Weighted cluster bounds for the Hubbard model with correlated hopping on the square bilayer at n = 2/3

Spin-½ electrons move on an infinite two-dimensional lattice with sites A and B in each cell. Each cell's bonds, with the far end's cell offset in brackets, are of two types:
  α: A–A(1,0), B–B(1,0), A–A(0,1), B–B(0,1)
  β (between the layers): A–B
Each site has five bonds.

  H = Σ_bonds [−t T_ij + κ(X_ij + X_ji)] + Σ_sites U d_i,

with T_ij = Σ_σ (c†_iσ c_jσ + h.c.), n_i = n_i↑ + n_i↓, d_i = n_i↑ n_i↓ and X_ij = Σ_σ (c†_iσ c_jσ + h.c.) n_i,−σ. Here t = 1, κ = 0.6 and U = 6. There are n = 2/3 electrons per site, or 4/3 per cell, and e is the ground-state energy per site. How well do clusters of 2 to 8 sites bound e from below?

Bounds are rounded outwards (lower ones down, upper ones up). Unless stated otherwise, gaps and percentages come from the printed numbers.

Single bonds. Sharing each site's terms equally among its bonds writes H − μ Σ n_i, with μ = 3, as a sum of two-site operators h.
  α, 4 per cell: h = −T_12 + 0.6(X_12 + X_21) + 1.2(d_1 + d_2) − 0.6(n_1 + n_2). Its covalent and even ionic singlets form [[−1.2, −0.8], [−0.8, 0]]. With N = 0 to 4 electrons the lowest levels are 0, −1.6, −1.6, −0.8 and 0.
  β, 1 per cell: the same h as α.
A cell has ⟨Σ n_i⟩ = 4/3, so e ≥ [4 × (−1.6) − 1.6 + 3 × 4/3]/2 = −2.0000.

Upper bounds come from trial states. Uncorrelated sites, filled at random so as to minimize just the on-site terms, have energy 0. A Hartree–Fock state (local spins up to 0.33, a net spin of 0.33 per site) gives e ≤ −0.8258. Separate strips holding 4/5 of the bonds, in matrix-product states of bond dimension 120, give e ≤ −0.8178. A gap is the distance from a lower bound to −0.8258, relative to the energy 0.8258 gained over the uncorrelated sites.

Anderson's clusters. Averaging a ground state over the lattice's symmetries keeps its energy and gives equivalent terms equal means. All sites are equivalent. So if a cluster operator h has the same total coefficient, for each type of term, as one cell of H − μ Σ n_i, then 2e − (4/3)μ = ⟨h⟩, which is at least the lowest level λ of h over all sectors of particle number and Sᶻ. Each bound has its own best μ, and a cluster's means refer to a mixture of the lowest states of h with the right density. The table gives the lower bound on e when each total is shared equally, and when the shares are optimized. Sites are named by position, so B10 is site B of cell (1,0).
row | sites | shape | bonds | largest sector | equal weights | optimized | gap | seconds
(a) | A00 B00 A01 | path | 1α 1β | 9 | −2.1307 | −1.8949 | 129% | <0.1
(b) | A00 B00 A01 B01 | 4-ring | 2α 2β | 36 | −1.6920 | −1.6920 | 105% | <0.1
(c) | A00 B00 A01 A10 | star | 2α 1β | 36 | −1.7161 | −1.6164 | 96% | <0.1
(d) | A00 B00 A01 B01 A10 | 4-ring, one dangling site | 3α 2β | 100 | −1.6155 | −1.5583 | 89% | 0.3
(e) | A00 A01 B01 A02 A11 | star | 3α 1β | 100 | −1.4833 | −1.3806 | 67% | 0.1
(f) | A00 B00 A01 B01 A10 B10 | two 4-rings | 4α 3β | 400 | −1.5714 | −1.5089 | 83% | 0.2
(g) | A01 A10 A11 B11 A12 A21 | star | 4α 1β | 400 | −1.3238 | −1.2392 | 50% | 0.3
(h) | A00 B00 A01 B01 A10 B10 A11 | three 4-rings | 6α 3β | 1225 | −1.3660 | −1.3155 | 59% | 1
(i) | A01 B01 A10 A11 B11 A12 A21 | 4-ring, three dangling sites | 5α 2β | 1225 | −1.4419 | −1.2360 | 50% | 3
(j) | A00 B00 A01 B01 A10 B10 A11 B11 | six 4-rings | 8α 4β | 4900 | −1.2589 | −1.2589 | 52% | 1
(k) | A01 B01 A10 A11 B11 A12 A21 B21 | two 4-rings, two dangling sites | 6α 3β | 4900 | −1.3919 | −1.2325 | 49% | 7
With equal weights (f), (h), (i) and (k) each lose to some smaller cluster. Optimized, (g) with 6 sites beats every equal-weight row. At equal size, optimized (c) beats (b), (e) beats (d), (g) beats (f), (i) beats (h) and (k) beats (j) despite having fewer bonds.

Number the sites as listed, from 1. Row (a) has bonds α 13, β 12. Its optimized weights, at μ = 1.74, round to
  h = −4 T_13 − T_12 + 1.98 X_13 + 2.82 X_31 + 2.08 X_12 − 0.88 X_21 + 4.14 d_1 + 3.78 d_2 + 4.08 d_3 − 2.37 n_1 + 0.53 n_2 − 1.64 n_3.
With 0, 1, 2, … electrons the lowest levels are about 0.00, −6.105, −6.111, −6.01, −3.14, 0.71, 5.04. The proved minimum gives e ≥ [−6.1115 + 1.74 × 4/3]/2 ≥ −1.8958. A separate certificate, not shown, has less rounded coefficients, and its own minimum over all particle numbers gives −1.8949.

Row (e) has bonds α 12 24 25, β 23. Its optimized weights, at μ = 1.46, round to
  h = −4(T_12 + T_24 + T_25)/3 − T_23 + 2.81(X_12 + X_42 + X_52)/3 + 1.99(X_21 + X_24 + X_25)/3 + 0.54 X_23 + 0.66 X_32 + 0.15(d_1 + d_4 + d_5)/3 + 11.85 d_2 − 0.9(n_1 + n_4 + n_5)/3 − 1.86 n_2 − 0.16 n_3.
The levels are about 0.00, −3.71, −4.706, −4.709, −4.712, −4.668, −4.60, −4.39, −4.23, −3.85, 6.16. The proved minimum gives e ≥ [−4.7124 + 1.46 × 4/3]/2 ≥ −1.3829. A separate certificate with less rounded coefficients gives −1.3806.

Row (g) has bonds α 13 23 35 36, β 34. Its optimized weights, at μ = 1.31, round to
  h = −4(T_13 + T_23 + T_35 + T_36)/4 − T_34 + 2.82(X_13 + X_23 + X_53 + X_63)/4 + 1.98(X_31 + X_32 + X_35 + X_36)/4 + 0.5 X_34 + 0.7 X_43 + 0.05(d_1 + d_2 + d_5 + d_6)/4 + 11.94 d_3 + 0.01 d_4 − 0.75(n_1 + n_2 + n_5 + n_6)/4 − 1.68 n_3 − 0.19 n_4.
The levels are about 0.00, −3.29, −4.203, −4.215, −4.226, −4.211, −4.199, −4.14, −4.10, −3.95, −3.83, −3.52, 6.76. The proved minimum gives e ≥ [−4.2263 + 1.31 × 4/3]/2 ≥ −1.2399. A separate certificate with less rounded coefficients gives −1.2392.

Row (k) has bonds α 14 25 34 46 47 58, β 12 45 78. In its certificate, at μ = 1.31, h is the sum over rows of the coefficient times the average of the operators.
operators | equal share | mean at equal shares (uncertified) | optimized coefficient, rounded
T_ij on α bonds, total −4:
  T_14, T_47 | 1/3 | 0.63 | −1.98
  T_25, T_58 | 1/3 | 0.89 | −0.08
  T_34, T_46 | 1/3 | 0.77 | −1.94
T_ij on β bonds, total −1:
  T_12, T_78 | 2/3 | 0.60 | −0.05
  T_45 | 1/3 | 0.22 | −0.95
d_i, total 12:
  d_1, d_7 | 1/4 | 0.004 | 1.1
  d_2, d_8 | 1/4 | 0.01 | 0.27
  d_3, d_6 | 1/4 | 0.004 | 0.08
  d_4 | 1/8 | 0.02 | 9.33
  d_5 | 1/8 | 0.02 | 1.22
X_ij on α bonds, total 4.8:
  X_14, X_74 | 1/6 | 0.06 | 1.28
  X_25, X_85 | 1/6 | 0.12 | 0.04
  X_34, X_64 | 1/6 | 0.07 | 1.36
  X_41, X_47 | 1/6 | 0.11 | 1
  X_43, X_46 | 1/6 | 0.16 | 1.19
  X_52, X_58 | 1/6 | 0.16 | −0.07
X_ij on β bonds, total 1.2:
  X_12, X_78 | 1/3 | 0.06 | −0.05
  X_21, X_87 | 1/3 | 0.09 | 0.02
  X_45 | 1/6 | 0.03 | 0.67
  X_54 | 1/6 | 0.02 | 0.56
n_i, total −2.62:
  n_1, n_7 | 1/4 | 0.71 | −0.39
  n_2, n_8 | 1/4 | 0.65 | −0.02
  n_3, n_6 | 1/4 | 0.73 | −0.37
  n_4 | 1/8 | 0.57 | −1.66
  n_5 | 1/8 | 0.60 | −0.18
The levels are about 0.00, −3.22, −4.10, −4.163, −4.197, −4.212, −4.211, −4.175, −4.13, −4.07, −3.95, −3.81, −3.33, −2.82, −2.16, −0.95, 6.76. The proved minimum gives e ≥ [−4.2122 + 1.31 × 4/3]/2 ≥ −1.2328. A separate certificate with less rounded coefficients gives −1.2325. Equal weights let ⟨T_12⟩ exceed ⟨T_45⟩ by 0.38, and the optimum brings both to about 0.57.

Reweighting (k) gains 0.1594, or 28% of its gap at equal weights. By the unrounded bounds of separate runs, reweighting only T_ij gives 25% of that gain, only X_ij gives 11%, only n_i gives 9% and only d_i gives 7%. Reweighting all but T_ij gives 43%, all but X_ij gives 73%, all but n_i gives 64% and all but d_i gives 94%.

The gap 0.4067 of (k) splits among the terms of H by the difference of their uncertified means:
term | coefficient per site | mean in the bound | in the best trial state | part of the gap
T_ij on α bonds | −2 | 0.62273 | 0.33671 | 0.572
T_ij on β bonds | −0.5 | 0.57070 | 0.30509 | 0.133
d_i | 6 | 0.00806 | 0.00000 | −0.048
X_ij on α bonds | 2.4 | 0.08627 | 0.00000 | −0.207
X_ij on β bonds | 0.6 | 0.07160 | 0.00005 | −0.043

Result: −1.2325 ≤ e ≤ −0.8258, a gap of 49%. The lower bound comes from the separate certificate for row (k).